A hexagon in the magnetic field B = 4

The vertices are (0, 0), (2, 0), (5, 1), (4, 2), (1, 2) and (0, 1). Bound the lowest eigenvalue λ₁ of the continuum (−i∇ − A)², with curl A = B and hard walls.

Bounds, including that on |A|, are rounded outwards (lower ones down, upper ones up). Percentages come from the printed bounds.

The flux is 4×7.5/2π = 4.77 quanta. Take A = B(−0.8y + 0.8, 0.2x − 0.4).

corner | A/B | squared
(0, 0) | (0.8, −0.4) | 0.8
(2, 0) | (0.8, 0) | 0.64
(5, 1) | (0, 0.6) | 0.36
(4, 2) | (−0.8, 0.4) | 0.8
(1, 2) | (−0.8, −0.2) | 0.68
(0, 1) | (0, −0.4) | 0.16

So |A| ≤ 0.895B, and by the triangle inequality no √λₙ moves faster than 0.895 per unit of B. If the bound so carried for level n exceeds Ritz value n − 1, Lehmann–Goerisch restores tight lower bounds below n. Each step thus spends at least one level. At B = 0, where Lehmann–Goerisch starts the chain from Liu's bound on a higher level, 3.5051 ≤ λ₁ ≤ 3.5053. Each row carries one bound to the next field, checks it against the Ritz value below it, and encloses λ₁ there.

at the old B | new B | carried bound | Ritz | λ₁
λ₃₀ ≥ 61.73 | 0.02 | (√61.73 − 0.0179)² ≥ 61.44 | λ₂₉ ≤ 59.68 | 3.505 to 3.506
λ₂₈ ≥ 57.95 | 0.04 | (√57.95 − 0.0179)² ≥ 57.67 | λ₂₇ ≤ 55.75 | 3.505 to 3.506
λ₂₇ ≥ 55.26 | 0.06 | (√55.26 − 0.0179)² ≥ 54.99 | λ₂₆ ≤ 54.25 | 3.505 to 3.506
λ₂₆ ≥ 53.60 | 0.14 | (√53.60 − 0.0716)² ≥ 52.55 | λ₂₅ ≤ 51.49 | 3.506 to 3.507
λ₂₄ ≥ 50.40 | 0.24 | (√50.40 − 0.0895)² ≥ 49.13 | λ₂₃ ≤ 48.44 | 3.510 to 3.511
λ₂₃ ≥ 47.94 | 0.36 | (√47.94 − 0.1074)² ≥ 46.46 | λ₂₂ ≤ 46.02 | 3.516 to 3.517
λ₂₂ ≥ 45.57 | 0.46 | (√45.57 − 0.0895)² ≥ 44.36 | λ₂₁ ≤ 43.86 | 3.524 to 3.525
λ₂₀ ≥ 43.01 | 0.54 | (√43.01 − 0.0716)² ≥ 42.07 | λ₁₉ ≤ 41.52 | 3.531 to 3.532
λ₁₉ ≥ 41.26 | 0.74 | (√41.26 − 0.179)² ≥ 38.99 | λ₁₈ ≤ 38.71 | 3.554 to 3.555
λ₁₈ ≥ 38.41 | 0.82 | (√38.41 − 0.0716)² ≥ 37.52 | λ₁₇ ≤ 37.25 | 3.565 to 3.566
λ₁₇ ≥ 36.95 | 0.9 | (√36.95 − 0.0716)² ≥ 36.08 | λ₁₆ ≤ 35.69 | 3.577 to 3.579
λ₁₆ ≥ 35.51 | 1.2 | (√35.51 − 0.2685)² ≥ 32.38 | λ₁₅ ≤ 32.11 | 3.634 to 3.635
λ₁₅ ≥ 31.98 | 1.28 | (√31.98 − 0.0716)² ≥ 31.17 | λ₁₄ ≤ 31.00 | 3.651 to 3.652
λ₁₄ ≥ 30.79 | 1.36 | (√30.79 − 0.0716)² ≥ 30.00 | λ₁₃ ≤ 29.71 | 3.670 to 3.671
λ₁₃ ≥ 29.60 | 1.72 | (√29.60 − 0.3222)² ≥ 26.19 | λ₁₂ ≤ 25.96 | 3.768 to 3.769
λ₁₂ ≥ 25.88 | 1.78 | (√25.88 − 0.0537)² ≥ 25.33 | λ₁₁ ≤ 25.23 | 3.787 to 3.788
λ₁₁ ≥ 25.03 | 1.84 | (√25.03 − 0.0537)² ≥ 24.49 | λ₁₀ ≤ 24.39 | 3.806 to 3.807
λ₁₀ ≥ 24.24 | 2.2 | (√24.24 − 0.3222)² ≥ 21.17 | λ₉ ≤ 21.03 | 3.933 to 3.934
λ₉ ≥ 20.97 | 2.44 | (√20.97 − 0.2148)² ≥ 19.04 | λ₈ ≤ 18.97 | 4.029 to 4.030
λ₈ ≥ 18.86 | 2.64 | (√18.86 − 0.179)² ≥ 17.33 | λ₇ ≤ 17.27 | 4.116 to 4.117
λ₇ ≥ 17.19 | 3 | (√17.19 − 0.3222)² ≥ 14.62 | λ₆ ≤ 14.53 | 4.288 to 4.289
λ₆ ≥ 14.49 | 3.1 | (√14.49 − 0.0895)² ≥ 13.81 | λ₅ ≤ 13.64 | 4.339 to 4.340
λ₅ ≥ 13.59 | 3.6 | (√13.59 − 0.4475)² ≥ 10.49 | λ₄ ≤ 10.38 | 4.616 to 4.617
λ₄ ≥ 10.35 | 4 | (√10.35 − 0.358)² ≥ 8.174 | λ₃ ≤ 7.891 | 4.86137 to 4.86148

After 24 steps with 756 quintic functions (9.8 s), 4.86137 ≤ λ₁ ≤ 4.86148, a width of 0.0081% of the magnetic shift, which is about 4.86148 − 3.5051 = 1.35638. Also 6.136 ≤ λ₂ ≤ 6.137 and 7.885 ≤ λ₃ ≤ 7.891. The Landau bound λ₁ ≥ B reaches 82% of λ₁, and the diamagnetic bound, which is the field-free 3.5051, reaches 72%. Uncertified, the field-free state has the position covariance C ≈ [0.437, 0.048; 0.048, 0.123], so its shift B² det C/tr C ≈ 1.47 in the best linear gauge is 1.08 times the true one.